Three proposed lower bounds for one electron and charges 3/4 and 1/2 at R = 1.5

In atomic units and in the continuum, h = −∇²/2 − 3/(4r₁) − 1/(2r₂), with the centres fixed 1.5 apart. E is its lowest level.
Test these claims.
(a) The first atom has at least −9/32, and by Newton's theorem its cloud feels at most (1/2)/1.5 from the other centre, so E ≥ −9/32 − (1/2)/1.5.
(b) Give the centres 3/4 and 1/4 of the kinetic energy: E ≥ −(9/32)/(3/4) − (1/8)/(1/4).
(c) Each centre binds the electron by at most its own 1s energy, so E ≥ −9/32 − 1/8.

Final and intermediate bounds are rounded outwards (lower ones down, upper ones up) unless marked otherwise, with their coefficients and those of P rounded in the safe direction. Gaps come from the printed bounds.

1. A bound that holds. Put ξ = (r₁ + r₂)/1.5, η = (r₂ − r₁)/1.5, x = (1 − η)/2 and ψ = (ξ + c)^σ·e^(βη − pξ)P(x), with σ = 1.875/(2p) − 1. Then hψ/ψ + 2p²/1.5² = (GP/P − f)/(2r₁r₂), where y = 1/(ξ + c),
f = σ[2pc + σ + 1 − 2(p(c² − 1) + cσ)y + (σ − 1)(c² − 1)y²] and GP = x(1 − x)(4(p² − β²)P + 4βP′ − P″) + (1 − 2x)((2β − 0.375)P − P′).
By Barta's inequality, P > 0 and GP ≥ P·max f prove that h is at least −2p²/R², with R the distance between the centres. P comes from the power series, and a polynomial is nonnegative on [0, 1] if its coefficients' running sums are.
At p = 0.815, σ = 1.875/1.63 − 1 ≈ 0.15031, and c = 0.93 gives f ≤ 0.4008 − 0.0089y + 0.0173y² ≤ 0.4009 for 0 < y ≤ 1/1.93.
With β = 0.2, P = 1 − 0.376x + 0.383x² − 0.039x³ + 0.045x⁴ has GP − 0.4009P = 0.0001 + 0.0034384x + 0.0016959x² − 0.0037428x³ + 0.0689427x⁴ + 0.0634896x⁵ − 0.1123605x⁶, with running sums 0.0001, 0.0035384, 0.0052343, 0.0014915, 0.0704342, 0.1339238, 0.0215633.
So E ≥ −2·0.815²/1.5² ≥ −0.5905.

2. A trial state. Take e^(−0.77ξ)Y with Y = 1 + 0.2η + 0.1η². The volume element is (ξ² − η²)dξ dη. So for charges Z₁ and Z₂ and a decay rate w in ξ, ⟨h⟩ = 2⟨w²(ξ² − 1) + (1 − η²)Y′²/Y² − R(Z₁ + Z₂)ξ − R(Z₁ − Z₂)η⟩/(R²⟨ξ² − η²⟩), with separate averages over ξ and η. The weight e^(−1.54ξ) on ξ > 1 gives ⟨ξ⟩ = 127/77 and ⟨ξ²⟩ = 18629/5929. Also
Y² = 1 + 0.4η + 0.24η² + 0.04η³ + 0.01η⁴ and (1 − η²)Y′² = 0.04 + 0.08η − 0.08η³ − 0.04η⁴.
The weight Y² has mean 1.082 on |η| < 1, and gives ⟨η⟩ = 212/1623, ⟨η²⟩ = 4019/11361 and ⟨(1 − η²)Y′²/Y²⟩ = 16/541. So
⟨h⟩ ≈ 2(0.77²·2.142 + 0.029575 − 1.875·1.6494 − 0.375·0.13062)/(1.5²(3.1420 − 0.35375)), and ⟨h⟩ ≤ −0.5872.

3. The claims.
(a) comes to −0.6145 (rounded up). That's true, as E ≥ −0.5905, but the argument fails. Newton's theorem needs a spherical cloud, and the electron can move towards the other centre.
(b) comes to −0.875, and is sound. The best share for the first is 3/5, which gives −25/32.
(c) comes to −0.4063 (rounded down), and is false: the trial state lies at least 0.1809 below it. Each 1s energy uses the whole kinetic energy, and h has it only once.

Result: −0.5905 ≤ E ≤ −0.5872. Relative to the trial state's total binding, 0.5872, the gaps are 0.56% (local energy) and 49.0% (claim (b)).